Which operators carry a lower bound: 4 electrons in 5 orbitals of TiH₄

TiH₄, tetrahedral at the metal. Bond lengths in Å: Ti–H3, Ti–H4 1.73. We keep 4 electrons in 5 localized RHF/def2-SVP orbitals, and freeze the other 22. Filled in the mean field: 1 = σ(Ti–H3), 2 = σ(Ti–H4). Empty: 3 = dz²(Ti), 4 = σ*(Ti–H3), 5 = σ*(Ti–H4).

Let a_p and b_p remove an up and a down electron from orbital p, and E_pq = a_p†a_q + b_p†b_q. Then H = Σ h_pq E_pq + ½ Σ (pq|rs) (E_pq E_rs − δ_qr E_ps) is defined by these rounded integrals, with h_pq = h_qp and (pq|rs) = (qp|rs) = (rs|pq). Any others are set to zero. That can drop small repulsion integrals, apart from their mean field, which we add to h. With that and the rounding, this H is only a model of the active space. Energies are in millihartree.
h11 = −1477, h22 = −1477, h33 = −1346, h44 = −1131, h55 = −1131, h12 = 1, h14 = −14, h15 = 44, h24 = 44, h25 = −14, h34 = −11, h35 = −11, h45 = 126
(11|11) = 534, (11|22) = 238, (11|33) = 359, (11|44) = 411, (11|55) = 304, (22|22) = 534, (22|33) = 359, (22|44) = 304, (22|55) = 411, (33|33) = 635, (33|44) = 474, (33|55) = 474, (44|44) = 462, (44|55) = 386, (55|55) = 462
(12|12) = 2, (13|13) = 8, (14|14) = 111, (15|15) = 8, (23|23) = 8, (24|24) = 8, (25|25) = 111, (34|34) = 14, (35|35) = 14, (45|45) = 21
(11|12) = −5, (11|14) = −85, (11|15) = −19, (11|24) = −15, (11|25) = 51, (11|35) = 5, (11|45) = −17, (22|12) = −5, (22|14) = 51, (22|15) = −15, (22|24) = −19, (22|25) = −85, (22|34) = 5, (22|45) = −17, (33|12) = −14, (33|13) = 3, (33|14) = 106, (33|15) = −28, (33|23) = 3, (33|24) = −28, (33|25) = 106, (33|34) = 2, (33|35) = 2, (33|45) = −59, (44|12) = −11, (44|14) = 26, (44|15) = −29, (44|23) = 2, (44|24) = −21, (44|25) = 74, (44|35) = 3, (44|45) = −42, (55|12) = −11, (55|13) = 2, (55|14) = 74, (55|15) = −21, (55|24) = −29, (55|25) = 26, (55|34) = 3, (55|45) = −42
(12|14) = −5, (12|15) = 3, (12|24) = 3, (12|25) = −5, (12|45) = 5, (13|34) = 7, (14|15) = −5, (14|24) = −8, (14|25) = 25, (14|45) = −25, (15|24) = 5, (15|25) = −8, (15|45) = 10, (23|35) = 7, (24|25) = −5, (24|45) = 10, (25|45) = −25, (34|35) = −5

E₀ is the lowest energy of this finite-basis H for 4 electrons with total spin 0. ⟨H⟩ is linear in the moments γ_pq = ⟨E_pq⟩ and Γ(pq|rs) = ⟨E_pq E_rs⟩ − δ_qr γ_ps, the spin-free one- and two-electron reduced density matrices (RDMs). As H is real, we can take the state to be real, with γ_pq = γ_qp and Γ(pq|rs) = Γ(rs|pq) = Γ(qp|sr). Minimizing ⟨H⟩ over all values of the moments that meet a chosen set of necessary conditions is a semidefinite program, and gives a lower bound (the variational 2-RDM method, or bootstrap).

Our operators are the excitations E_pq, the triplet excitations M_pq = √6 b_p†a_q, the singlet pairs S_pq = b_q a_p + b_p a_q, the triplet pairs T_pq = √6 a_q a_p, the hole pairs S† and T†, and c_p = √2 a_p and c†. The square roots only clear fractions. Averaging a state over all directions of its spin leaves γ and Γ unchanged, so we always do so, for trial states too. Then γ and Γ determine the averages of our operators' products. Normal ordering gives
⟨E_pq†E_rs⟩ = δ_pr γ_qs + Γ(qp|rs)
⟨M_pq†M_rs⟩ = 3δ_pr γ_qs − Γ(qp|rs) − 2Γ(qs|rp)
⟨S_pq†S_rs⟩ = Γ(pr|qs) + Γ(ps|qr)
For holes, add 2δ_pq w_rs + 2δ_rs w_pq − δ_ps w_rq − δ_rq w_ps to each Γ(pq|rs), where w = δ − γ.

The N-representability conditions that we impose are:
- Sum rules, two for the number of electrons and one for the total spin: R = Σ γ_pp − 4, R_pq = Σ_r Γ(pq|rr) − 3γ_pq and V_pq = Σ_r Γ(pr|rq) are zero.
- Box bounds: 0 ≤ γ_pp ≤ 2, 0 ≤ Γ(pp|qq) ≤ 4, and any other γ is within ±1 and Γ within ±2.
- ⟨A†A⟩ ≥ 0 for each single operator A above.
- The square O†O has ⟨O†O⟩ ≥ 0 for every real combination O of the operators in a chosen basis, so that their moment matrix ⟨A†B⟩ is positive semidefinite. It has a block for each type of operator, and the constant 1 counts as type E. Complete blocks give the P (S, T), Q (S†, T†) and G (E, M) conditions.

This H is small enough to diagonalize, so we do that first. To make a trial state, we take the main kets of the exact lowest state, and optimize and round their amplitudes. This trial state, which we don't normalize, gives an upper bound. In its kets, pq creates the singlet pair a_p†b_q† + a_q†b_p†, and pp creates a_p†b_p†.
ψ = 200|11 22⟩ − 27|11 55⟩ − 27|22 44⟩ + 7|11 25⟩ + 7|14 22⟩ − 5|11 24⟩ − 5|15 22⟩ + 4|11 45⟩ − 4|12 44⟩ + 4|12 45⟩ − 4|12 55⟩ + 4|22 45⟩ + 3|44 55⟩ − 2|14 25⟩
Its energy is U ≈ −3925.127, and its correlation energy, counted from its first ket, is 33. The orbitals hold 1.96, 1.96, 0.00, 0.04 and 0.04 electrons. By the gap we mean U minus the lower bound, and by a gain or loss a rise or fall of the lower bound. We also use E₀ to judge our progress and decide when to stop.

We start with all 111 operators in the basis. The bound is then −3926.318, and the gap is 1.191. Adding the T1 and T2 conditions as well, ⟨O†O + OO†⟩ ≥ 0 for every cubic O, would leave 0.404. The question is which of our operators the bound needs, if we let the gap grow to a limit of about 4.5. Choices are made before rounding, and ties or very near ties are broken arbitrarily. Gains, losses and computed bounds follow from the rounded gaps, so a very small gain or loss shows as zero. Moments, matrix entries, weights and other diagnostics are each rounded from unrounded values, so they can disagree in the last digits, or show as zero when small. Numbers are computed in floating point unless they are called proved. Proved bounds are rounded outwards, and the windows between them come from the printed numbers, as do percentages. By the minimizer we mean the optimal moments, taken near their analytic centre if they aren't unique.

Leaving aside the smallest blocks:
block | operators | gap without it | gap with no other block
E | 26 | 25.92 | 45.5
M | 25 | 2.317 | 419
S | 15 | 1.992 | 1205
S† | 15 | 2.053 | 1250
T | 10 | 1.283 | 4419
T† | 10 | 1.191 | 4426

The dual solution is a certificate: it writes ⟨H⟩ as the bound plus nonnegative terms, such as weighted squares. A term's slack is its value in ψ, so the slacks add up to the gap and show where the bound, or ψ, falls short. In a tight certificate, an operator's square can therefore have a large weight only if the operator nearly annihilates ψ. A certificate's split into squares isn't unique, so squares that we quote in different places can come from different splits.

These are some of the certificate's main squares:
weight | operator | slack
181 | E25 − 0.46 E22 − 0.39 E55 + 1.05 + … | 0.17
180 | E14 − 0.45 E11 − 0.4 E44 + 0.96 + … | 0.16
47 | M25 + 0.38 M22 + 0.15 M11 − 0.12 M52 + … | 0.05
47 | M14 + 0.39 M11 + 0.17 M22 − 0.12 M41 + … | 0.05
45 | S11† − 0.46 S14† + 0.12 S44† + 0.04 S15† + … | 0.09
45 | S22† − 0.46 S25† + 0.12 S55† + 0.04 S24† + … | 0.09
27 | E55 − E44 + 0.99 E22 − 0.99 E11 + … | 0.05
6.7 | S44 + S55 + 0.41 S14 + 0.41 S25 + … | 0.02
The sum E22 + E55 counts the electrons in σ(Ti–H4) and σ*(Ti–H4) together, and that number fluctuates much less than its parts: its variance is 0.0054 in ψ, against 0.079 for E22 alone.
The sum E11 + E44 counts the electrons in σ(Ti–H3) and σ*(Ti–H3) together, and that number fluctuates much less than its parts: its variance is 0.0054 in ψ, against 0.079 for E11 alone.
To see why M25 and M52 go together, note that M25|11 55⟩ = −M52|11 22⟩. These kets have amplitudes −27 and 200 in ψ, so they cancel in M25 − 0.14 M52. Its square averages to 0.0076 in ψ, against 0.11 for M25 alone.

Losses from leaving out sum rules instead: the R_pp → 0.000; the other R_pq → 0.000; the spin rules → 0.053; all but R → 0.536.

We first remove the whole of blocks T†, c and c†, which leaves a gap of 1.191. We then try removing each operator in turn, and drop E33, M11, M13, M15, M23, M24, M31, M32, M33, M34, M35, M43, M53, S12†, S13†, S15†, S23†, S24†, S34† and S35†, which add little. That leaves a gap of 1.214. From here we remove one operator at a time. Removing an operator is like adding an infinite ε to its diagonal entry in the moment matrix. As ε grows, the bound falls at the rate Z, the operator's diagonal entry in the certificate's Gram matrix. But Z shrinks as other operators take over, at first over the range r = −Z/(dZ/dε). So Zr is a rough guide to the loss. It is usually too low, and far too low if the others can't take over fully. One extra solve gives Z and r for every operator, from the interior-point solver's Hessian on the central path at a barrier weight of gap/200. The first time, we try every removal by solving again. After that we try the four with the least Zr, five at random, and those that lost least when last tried. We take the one that loses least, and the tables show it with a random sample of the others that we tried.

Next we remove these, with the gap after each: E34 → 1.215; E35 → 1.217; E31 → 1.221; E32 → 1.224; E23 → 1.227; E13 → 1.231; E53 → 1.235; M21 → 1.241; M45 → 1.244; M12 → 1.245; M54 → 1.246; E43 → 1.260; T45 → 1.318.

With 58 operators left, the gap is 1.318. We try 13 removals, and show 8.
operator | Z | r | Zr | loss
E14 | 176 | 0.069 | 12 | 6.34
E15 | 10 | 0.0056 | 0.056 | 0.211
E24 | 8.7 | 0.0062 | 0.054 | 0.204
M22 | 3.5 | 0.014 | 0.049 | 0.084
M42 | 0.017 | 2.6 | 0.044 | 0.090
S15 | 0.65 | 0.021 | 0.014 | 2.66
S24 | 0.70 | 0.021 | 0.015 | 2.64
S33† | 0.028 | 3.5 | 0.10 | 0.103
We remove M22, which flips the spin in σ(Ti–H4).
The new minimizer has Γ(12|54) = −0.039 (−0.031 in ψ; coefficient 10 in ⟨H⟩, counting every term with this moment) and Γ(25|25) = −0.266 (−0.261 in ψ; coefficient 111 in ⟨H⟩). For A = M25, B = M22, C = M14 and D = M52,
⟨A†A⟩ = 3γ55 − 2Γ(22|55) − Γ(25|52) = 0.1179
⟨A†B⟩ = 3γ25 − 3Γ(22|25) = −0.0349, ⟨B†B⟩ = 3γ22 − 3Γ(22|22) = 0.0226
⟨A†C⟩ = −2Γ(12|54) − Γ(14|52) = 0.0471, ⟨B†C⟩ = −2Γ(12|24) − Γ(14|22) = −0.0022, ⟨C†C⟩ = 3γ44 − 2Γ(11|44) − Γ(14|41) = 0.118
⟨A†D⟩ = −3Γ(25|25) = 0.7977, ⟨B†D⟩ = −3Γ(22|25) = −0.192, ⟨C†D⟩ = −Γ(14|25) − 2Γ(15|24) = 0.164, ⟨D†D⟩ = 3γ22 − 2Γ(22|55) − Γ(25|52) = 5.836
So O = A + 0.5B − 0.2C − 0.11D has ⟨O†O⟩ = −0.0016, against 0.0043 in ψ.

Next we remove these, with the gap after each: S45† → 1.498; S33† → 1.602; T12 → 1.736.

With 54 operators left, the gap is 1.736. We try 14 removals, and show 6.
operator | Z | r | Zr | loss
E21 | 2.3 | 0.013 | 0.030 | 0.655
M42 | 0.029 | 2.8 | 0.081 | 0.142
M51 | 0.029 | 2.8 | 0.081 | 0.142
M52 | 0.78 | 0.89 | 0.69 | 0.536
M55 | 11 | 0.014 | 0.15 | 0.218
S24 | 1.9 | 0.018 | 0.034 | 8.25
We remove M42, which moves an electron from σ(Ti–H4) to σ*(Ti–H3) and flips its spin.
The new minimizer has Γ(25|25) = −0.268 (−0.261 in ψ; coefficient 111 in ⟨H⟩) and Γ(22|55) = 0.0114 (0.0104 in ψ). For A = M25, B = M52, C = M41 and D = M42,
⟨A†A⟩ = 3γ55 − 2Γ(22|55) − Γ(25|52) = 0.11691
⟨A†B⟩ = −3Γ(25|25) = 0.8026, ⟨B†B⟩ = 3γ22 − 2Γ(22|55) − Γ(25|52) = 5.830
⟨A†C⟩ = −Γ(14|25) − 2Γ(15|24) = 0.162, ⟨B†C⟩ = −2Γ(12|54) − Γ(14|52) = 0.045, ⟨C†C⟩ = 3γ11 − 2Γ(11|44) − Γ(14|41) = 5.83
⟨A†D⟩ = −3Γ(24|25) = −0.131, ⟨B†D⟩ = −2Γ(22|45) − Γ(24|52) = 0.04, ⟨C†D⟩ = 3γ12 − 2Γ(12|44) − Γ(14|42) = 0.03, ⟨D†D⟩ = 3γ22 − 2Γ(22|44) − Γ(24|42) = 5.75
So O = A − 0.14B − 0.03C + 0.02D has ⟨O†O⟩ = −0.00085, against 0.0038 in ψ.

With 53 operators left, the gap is 1.878. We try 17 removals, and show 9.
operator | Z | r | Zr | loss
E24 | 14 | 0.0068 | 0.10 | 0.238
E55 | 45 | 0.0070 | 0.32 | 0.311
M51 | 0.018 | 2.7 | 0.049 | 0.074
M55 | 7.6 | 0.013 | 0.10 | 0.189
S15 | 1.9 | 0.017 | 0.032 | 8.24
S22 | 0.33 | 0.49 | 0.16 | 16.32
S25 | 15 | 0.0075 | 0.11 | 41.2
S35 | 41 | 0.010 | 0.41 | 24.15
T14 | 55 | 0.016 | 0.88 | 12.30
We remove M51, which moves an electron from σ(Ti–H3) to σ*(Ti–H4) and flips its spin.
The new minimizer has Γ(14|14) = −0.268 (−0.261 in ψ; coefficient 111 in ⟨H⟩) and Γ(11|44) = 0.0121 (0.0104 in ψ). For A = M14, B = M41, C = M52 and D = M51,
⟨A†A⟩ = 3γ44 − 2Γ(11|44) − Γ(14|41) = 0.11727
⟨A†B⟩ = −3Γ(14|14) = 0.8042, ⟨B†B⟩ = 3γ11 − 2Γ(11|44) − Γ(14|41) = 5.829
⟨A†C⟩ = −Γ(14|25) − 2Γ(15|24) = 0.170, ⟨B†C⟩ = −2Γ(12|54) − Γ(14|52) = 0.05, ⟨C†C⟩ = 3γ22 − 2Γ(22|55) − Γ(25|52) = 5.83
⟨A†D⟩ = −3Γ(14|15) = −0.124, ⟨B†D⟩ = −2Γ(11|45) − Γ(14|51) = 0.04, ⟨C†D⟩ = 3γ12 − 2Γ(12|55) − Γ(15|52) = 0.03, ⟨D†D⟩ = 3γ11 − 2Γ(11|55) − Γ(15|51) = 5.75
So O = A − 0.14B − 0.03C + 0.02D has ⟨O†O⟩ = −0.0011, against 0.0038 in ψ.

With 52 operators left, the gap is 1.952. We try 19 removals, and show 6.
operator | Z | r | Zr | loss
E15 | 15 | 0.0072 | 0.11 | 0.257
E21 | 2.8 | 0.015 | 0.042 | 0.578
S25 | 14 | 0.010 | 0.14 | 41.2
S33 | 54 | 0.041 | 2.2 | 196.5
S14† | 21 | 0.013 | 0.27 | 0.232
T23 | 11 | 0.024 | 0.26 | 20.16
We remove S14†, which puts a singlet pair into σ(Ti–H3) and σ*(Ti–H3). That makes E11 matter more: its loss rises from 0.359 to 36.3.
The new minimizer has Γ(11|11) = 1.935 (1.948 in ψ). For A = S11†, B = S14† and C = S44†,
⟨A†A⟩ = 4 − 4γ11 + 2Γ(11|11) = 0.0754
⟨A†B⟩ = −2γ14 + 2Γ(11|14) = 0.0280, ⟨B†B⟩ = 2 − γ11 − γ44 + Γ(11|44) + Γ(14|41) = 0.018
⟨A†C⟩ = 2Γ(14|14) = −0.536, ⟨B†C⟩ = −2γ14 + 2Γ(14|44) = −0.122, ⟨C†C⟩ = 4 − 4γ44 + 2Γ(44|44) = 3.89
So O = A − 0.6B + 0.1C has ⟨O†O⟩ = −0.0054, against 0.0029 in ψ.

With 51 operators left, the gap is 2.184. We try 18 removals, and show 9.
operator | Z | r | Zr | loss
E11 | 113 | 0.040 | 4.5 | 36.3
E12 | 1.8 | 0.026 | 0.047 | 1.06
E15 | 9.0 | 0.0081 | 0.073 | 0.403
E25 | 166 | 0.061 | 10 | 6.82
E41 | 4.0 | 1.6 | 6.4 | 10.30
M14 | 57 | 0.052 | 3.0 | 1.54
M25 | 33 | 0.017 | 0.56 | 0.213
M44 | 18 | 0.076 | 1.4 | 1.31
S25† | 29 | 0.020 | 0.58 | 0.561
We remove M25, which moves an electron from σ*(Ti–H4) to σ(Ti–H4) and flips its spin. That makes S22† matter more: its loss rises from 1.00 to 4.91.
The new minimizer has Γ(12|54) = −0.042 (−0.031 in ψ; coefficient 10 in ⟨H⟩) and Γ(22|55) = 0.015 (0.010 in ψ). For A = M25, B = M14 and C = M52,
⟨A†A⟩ = 3γ55 − 2Γ(22|55) − Γ(25|52) = 0.110
⟨A†B⟩ = −2Γ(12|54) − Γ(14|52) = 0.051, ⟨B†B⟩ = 3γ44 − 2Γ(11|44) − Γ(14|41) = 0.12
⟨A†C⟩ = −3Γ(25|25) = 0.808, ⟨B†C⟩ = −Γ(14|25) − 2Γ(15|24) = 0.14, ⟨C†C⟩ = 3γ22 − 2Γ(22|55) − Γ(25|52) = 5.82
So O = A − 0.3B − 0.13C has ⟨O†O⟩ = −0.011, against 0.0054 in ψ.

With 50 operators left, the gap is 2.397. We try 10 removals, and show 6.
operator | Z | r | Zr | loss
E24 | 27 | 0.017 | 0.46 | 0.551
E55 | 16 | 0.010 | 0.16 | 0.156
M14 | 59 | 0.086 | 5.1 | 2.59
M55 | 2.1 | 0.040 | 0.084 | 0.226
S25† | 33 | 0.033 | 1.1 | 1.96
T34 | 15 | 0.0032 | 0.048 | 8.05
We remove E55, which counts the electrons in σ*(Ti–H4).

With 49 operators left, the gap is 2.553. We try 10 removals, and show 5.
operator | Z | r | Zr | loss
E11 | 105 | 0.093 | 10 | 37.5
M52 | 0.021 | 4.6 | 0.10 | 0.176
S15 | 4.1 | 0.018 | 0.074 | 8.65
S34 | 49 | 0.054 | 2.6 | 26.37
S44† | 0.40 | 1.2 | 0.48 | 0.434
We remove M52, which moves an electron from σ(Ti–H4) to σ*(Ti–H4) and flips its spin. That makes S12 matter more: its loss rises from 0.45 to 1.19.
The new minimizer has Γ(14|14) = −0.274 (−0.261 in ψ; coefficient 111 in ⟨H⟩) and Γ(11|44) = 0.014 (0.010 in ψ). For A = M14, B = M41 and C = M52,
⟨A†A⟩ = 3γ44 − 2Γ(11|44) − Γ(14|41) = 0.1202
⟨A†B⟩ = −3Γ(14|14) = 0.821, ⟨B†B⟩ = 3γ11 − 2Γ(11|44) − Γ(14|41) = 5.80
⟨A†C⟩ = −Γ(14|25) − 2Γ(15|24) = 0.216, ⟨B†C⟩ = −2Γ(12|54) − Γ(14|52) = 0.04, ⟨C†C⟩ = 3γ22 − 2Γ(22|55) − Γ(25|52) = 5.82
So O = A − 0.14B − 0.04C has ⟨O†O⟩ = −0.0035, against 0.0081 in ψ.

With 48 operators left, the gap is 2.729. We try 15 removals, and show 5.
operator | Z | r | Zr | loss
E44 | 84 | 0.030 | 2.5 | 4.65
E54 | 5.8 | 0.020 | 0.12 | 0.222
T13 | 10 | 0.073 | 0.73 | 21.46
T23 | 8.7 | 0.079 | 0.69 | 20.71
T34 | 24 | 0.0065 | 0.16 | 8.79
We remove E54, which moves an electron from σ*(Ti–H3) to σ*(Ti–H4). That makes E45 matter more: its loss rises from 0.52 to 0.89.
The new minimizer has Γ(12|54) = −0.043 (−0.031 in ψ; coefficient 10 in ⟨H⟩) and Γ(12|24) = −0.059 (−0.051 in ψ; coefficient 6 in ⟨H⟩). For A = E21, B = E24, C = E54 and D = E14,
⟨A†A⟩ = γ11 + Γ(12|21) = 0.0460
⟨A†B⟩ = γ14 + Γ(12|24) = −0.0100, ⟨B†B⟩ = γ44 + Γ(24|42) = 0.0096
⟨A†C⟩ = Γ(12|54) = −0.0430, ⟨B†C⟩ = Γ(24|45) = 0.0007, ⟨C†C⟩ = γ44 + Γ(45|54) = 0.0464
⟨A†D⟩ = Γ(12|14) = −0.0100, ⟨B†D⟩ = Γ(14|42) = −0.0093, ⟨C†D⟩ = Γ(14|45) = 0.004, ⟨D†D⟩ = γ44 + Γ(14|41) = 0.055
So O = A + B + 0.8C + 0.3D has ⟨O†O⟩ = −0.0071, against 0.028 in ψ.

With 47 operators left, the gap is 2.951. We try 11 removals, and show 8.
operator | Z | r | Zr | loss
E15 | 11 | 0.0074 | 0.081 | 0.32
E21 | 3.4 | 0.037 | 0.13 | 0.58
E51 | 0.12 | 1.4 | 0.17 | 0.32
M41 | 0.86 | 2.1 | 1.8 | 1.97
S15 | 3.6 | 0.020 | 0.072 | 8.61
S25 | 20 | 0.017 | 0.34 | 41.8
S22† | 94 | 0.35 | 33 | 8.40
T15 | 2.8 | 0.056 | 0.16 | 16.23
We remove E51, which moves an electron from σ(Ti–H3) to σ*(Ti–H4).

With 46 operators left, the gap is 3.27. We try 9 removals, and show 8.
operator | Z | r | Zr | loss
1 | 479 | 0.012 | 5.7 | 11.67
E15 | 13 | 0.0075 | 0.10 | 0.43
E21 | 3.0 | 0.034 | 0.10 | 0.53
M55 | 4.2 | 0.030 | 0.13 | 0.35
S15 | 3.3 | 0.014 | 0.046 | 8.57
S11† | 17 | 0.045 | 0.77 | 0.34
S44† | 0.36 | 1.1 | 0.40 | 0.54
T25 | 64 | 0.060 | 3.8 | 13.17
We remove S11†, which puts a singlet pair into σ(Ti–H3). That makes the constant matter more: its loss rises from 11.67 to 19.89.
The new minimizer has Γ(11|11) = 1.91 (1.95 in ψ). For A = S11† and B = S44†,
⟨A†A⟩ = 4 − 4γ11 + 2Γ(11|11) = 0.050
⟨A†B⟩ = 2Γ(14|14) = −0.55, ⟨B†B⟩ = 4 − 4γ44 + 2Γ(44|44) = 3.89
So O = A + 0.14B has ⟨O†O⟩ = −0.028, against 0.0035 in ψ.

With 45 operators left, the gap is 3.61. We try 12 removals, and show 9.
operator | Z | r | Zr | loss
E21 | 1.4 | 0.061 | 0.085 | 0.92
E24 | 18 | 0.011 | 0.20 | 0.37
E45 | 13 | 0.018 | 0.23 | 0.62
M55 | 3.3 | 0.028 | 0.092 | 0.36
S12 | 0.59 | 2.6 | 1.5 | 2.61
S15 | 4.0 | 0.020 | 0.080 | 8.72
S45 | 57 | 0.067 | 3.8 | 30.9
S44† | 0.017 | 6.7 | 0.11 | 0.21
S55† | 1.4 | 4.0 | 5.6 | 6.38
We remove S44†, which puts a singlet pair into σ*(Ti–H3).
The new minimizer has Γ(22|22) = 1.932 (1.948 in ψ) and Γ(24|24) = −0.09 (0.00 in ψ; coefficient 8 in ⟨H⟩). For A = S22†, B = S25†, C = S55† and D = S44†,
⟨A†A⟩ = 4 − 4γ22 + 2Γ(22|22) = 0.0821
⟨A†B⟩ = −2γ25 + 2Γ(22|25) = 0.0264, ⟨B†B⟩ = 2 − γ22 − γ55 + Γ(22|55) + Γ(25|52) = 0.016
⟨A†C⟩ = 2Γ(25|25) = −0.539, ⟨B†C⟩ = −2γ25 + 2Γ(25|55) = −0.121, ⟨C†C⟩ = 4 − 4γ55 + 2Γ(55|55) = 3.89
⟨A†D⟩ = 2Γ(24|24) = −0.186, ⟨B†D⟩ = 2Γ(24|54) = −0.01, ⟨C†D⟩ = 2Γ(45|45) = 0.05, ⟨D†D⟩ = 4 − 4γ44 + 2Γ(44|44) = 3.89
So O = A − 0.5B + 0.12C + 0.04D has ⟨O†O⟩ = −0.0069, against 0.0083 in ψ.

With 44 operators left, the gap is 3.82. We try 8 removals, and show 6.
operator | Z | r | Zr | loss
E21 | 1.5 | 0.062 | 0.093 | 0.77
E24 | 25 | 0.018 | 0.45 | 0.44
E45 | 16 | 0.022 | 0.35 | 0.62
M14 | 64 | 0.18 | 12 | 3.66
M55 | 2.9 | 0.030 | 0.087 | 0.30
S23 | 24 | 0.0073 | 0.18 | 27.9
We remove M55, which flips the spin in σ*(Ti–H4).

Every removal that we try now would take the gap past our limit, so we stop. A check of all the removals shows that the cheapest, of E24, would raise it to 4.55. We end with these 43 operators, for which the bound is −3929.25 and the gap is 4.12:
Complete blocks: S
Block E: all but E13, E23, E31, E32, E33, E34, E35, E43, E51, E53, E54 and E55
Block M: M14, M41, M44
Block S†: S22†, S25†, S55†
Block T: all but T12 and T45

Losses don't add. Two operators that can stand in for each other lose more together than the sum, and two that need each other lose less. We try a random 40 of the 581 pairs that share an orbital or a block. These are the three that lose most relative to the sum, the two that lose least, and three more at random:
A | B | without A | without B | without both
E12 | T25 | 1.91 | 13.03 | 15.11
E25 | S24 | 6.66 | 20.96 | 51.4
E41 | E52 | 11.07 | 9.44 | 37.2
E44 | S14 | 8.22 | 82.4 | 93.2
M14 | S24 | 3.36 | 20.96 | 23.40
S23 | T24 | 28.2 | 16.52 | 42.8
S35 | S45 | 24.56 | 30.9 | 138.3
S35 | T13 | 24.56 | 21.90 | 42.4

The sum-of-squares certificate for the conditions that we chose, rounded to rational numbers and verified in exact arithmetic, proves E₀ ≥ −3929.25. These are some of its main squares:
weight | operator | slack
178 | E14 − 0.77 E11 − 0.69 E44 + 1.63 + … | 0.38
141 | E25 + 0.14 E52 − 0.1 E15 + 0.26 + … | 0.26
96 | S22† − 0.74 S25† + 0.11 S55† | 0.24
68 | M14 − 0.47 M44 − 0.13 M41 | 0.51
39 | S55 − 0.47 S25 − 0.32 S24 + 0.17 S14 + … | 0.41
19 | E11 + 0.89 E44 + 0.22 E45 − 1.65 + … | 0.10
Since E14 puts an electron into the nearly full σ(Ti–H3), it nearly annihilates ψ, and its square averages to only 0.044 there.

With the trial state, we have proved −3929.25 ≤ E₀ ≤ −3925.12, a window of 4.13, or 13% of ψ's correlation energy. Our earlier diagonalization gave E₀ ≈ −3925.53, so the lower bound is off by 3.72 and the upper by 0.41.